¹⁰²Zr in the d5/2–s1/2–d3/2–g7/2 shell model with a Gaussian force, spin 0

¹⁰²Zr is modelled as twelve neutrons outside an inert ⁹⁰Zr core, in the finite basis of the orbits 1d5/2, 2s1/2, 1d3/2 and 0g7/2 at ε = 0, 1.2, 2 and 2.2 MeV. They interact only through the force v exp(−r₁₂²/(0.8 b)²), for oscillator orbitals of length b, with v = −40 MeV in spin singlets and 0 MeV in triplets. Bound E, the lowest of the 347 levels with spin I = 0.

Bounds are rounded outwards (lower ones down, upper ones up). Gaps come from the printed numbers, and each set of other percentages is rounded to sum to 100%, counting any unlisted rest.

Some diagonal elements of the interaction V, in MeV:
s1/2–s1/2, J = 0: −1.29
s1/2–d3/2, J = 1, 2: 0, −0.49
s1/2–g7/2, J = 3, 4: 0, −0.31
d3/2–d3/2, J = 0, 2: −0.87, −0.25
d3/2–g7/2, J = 2…5: −0.63, −0.11, −0.20, −0.02
g7/2–g7/2, J = 0, 2, 4, 6: −1.30, −0.49, −0.24, −0.13
Between J = 0 pairs in d5/2, s1/2, d3/2, g7/2, V ≈ [−1.31, −0.50, −1.07, −0.53; −0.50, −1.29, −0.41, −0.24; −1.07, −0.41, −0.87, −0.43; −0.53, −0.24, −0.43, −1.30].

Average over all determinants of (d5/2)⁶ (s1/2)² (d3/2)⁴. Pair counts times means of the unrounded V are 15·(−0.360) for d5/2–d5/2, 12·(−0.304) for d5/2–s1/2, 24·(−0.369) for d5/2–d3/2, 1·(−1.292) for s1/2–s1/2, 8·(−0.304) for s1/2–d3/2 and 6·(−0.354) for d3/2–d3/2. With Σε = 10.4, this centroid, taken without regard to spin, is −13.35.

H is the sum over 66 pairs of V + (ε₁ + ε₂)/11, whose lowest eigenvalues are at least −2.669 (J = 0), −1.708 (J = 2), −1.079 (J = 4), −0.790 (J = 0), −0.579 (J = 0) and −0.407 (J = 6). So E ≥ 66·(−2.669) ≥ −176.16. By Yang's bound one pair state holds at most 12·10/(2·20) = 3 pairs, so filling the multiplets gives E ≥ 3·(−2.669) + 15·(−1.708) + 27·(−1.079) + 3·(−0.790) + 3·(−0.579) + 15·(−0.407) ≥ −72.98.

Minimizing ⟨H⟩ over two-body density matrices that obey necessary conditions gives a lower bound. Coupled to good angular momentum, the matrix has 94 entries, with ⟨I²⟩ = 0. D, Q and G require ⟨O†O⟩ ≥ 0 for O = aa, a†a† and a†a, and T1 and T2 require ⟨O†O + OO†⟩ ≥ 0 for a†a†a† and a†a†a, in blocks labelled by the rank of O. Where a row's optimum clearly violates a block not yet imposed, one is named.
conditions | blocks, largest size | E ≥ | gap | violated eigenvalue | time
D | 7, 8 | −122.7022 | 3812% | G(1): −16 | 20 ms
DQ | 14, 8 | −48.2571 | 1209% | G(1): −3.0 | 40 ms
DG | 15, 13 | −13.8743 | 6.6% | Q(0): −0.040 | 0.1 s
DQG | 22, 13 | −13.8207 | 4.7% | T2(3/2): −0.033 | 0.1 s
+T1 | 31, 28 | −13.7799 | 3.3% | T2(3/2): −0.0090 | 0.3 s
+T2 | 41, 89 | −13.6899 | 0.16% | – | 3 s
From above, seniority 0 (20 states, 10 ms) gives −13.6152 and diagonalization (12,022 states, 0.9 s) gives −13.6854. So −13.6899 ≤ E ≤ −13.6854 MeV, with the lower bound from the +T2 row, whose own certificate isn't printed. Gaps to that upper bound are shares of 2.86 MeV, the depth of V's lowest eigenvalue.

In the trial state, the DQG certificate's squares make up its gap of 0.1353 MeV (G 62%, Q 37%, D 1%). Of its 8 G blocks, these matter most. Listed, from unrounded values, are the lowest eigenvalue at the DQ optimum, the MeV lost if the block is dropped, its squares' value in the trial state, and the main transitions in its leading square (where that is well determined).
block | eigenvalue | loss | value | transitions
(1) | −3.00 | 5.8 | 0.01 | –
(3) | −3.00 | 0.36 | 0.03 | 21% s1/2→d5/2, 18% g7/2→g7/2, 15% d3/2→d5/2
(2) | −3.00 | 0.17 | 0.02 | 32% g7/2→d5/2, 28% g7/2→d3/2, 14% d3/2→d5/2
(4) | −2.00 | 0.037 | 0.02 | 47% g7/2→d5/2, 25% d3/2→d5/2, 20% g7/2→s1/2
(5) | −1.29 | 0.015 | 0.01 | 81% g7/2→g7/2, 12% g7/2→d3/2, 6% d5/2→d5/2

The orbits' occupations (uncertified), and the number of pairs in the fullest J = 0 state:
optimum | d5/2 | s1/2 | d3/2 | g7/2 | pairs
DQ | 3.28 | 1.00 | 2.00 | 5.72 | 18.38
DQG | 5.91 | 1.96 | 3.80 | 0.33 | 1.14
+T1 | 5.93 | 1.96 | 3.78 | 0.34 | 1.19
+T2 | 5.94 | 1.97 | 3.82 | 0.27 | 1.16
seniority 0 | 5.94 | 1.97 | 3.79 | 0.29 | 1.21
diagonalization | 5.94 | 1.97 | 3.82 | 0.26 | 1.15

The lowest level of each of these spins, with the same H, has these two lower bounds and upper bound:
I | DQG | +T2 | E ≤
0 | −13.83 | −13.69 | −13.68
2 | −13.67 | −13.49 | −12.05
4 | −13.25 | −12.91 | −11.92
6 | −12.52 | −11.96 | −10.90
8 | −11.50 | −10.65 | −9.74
10 | −10.20 | −8.98 | −8.28
Above the I = 0 level, I = 2 lies at 0.19 to 1.64, I = 4 lies at 0.77 to 1.77 and I = 6 lies at 1.72 to 2.79 MeV, and I = 8 and 10 lie above it too.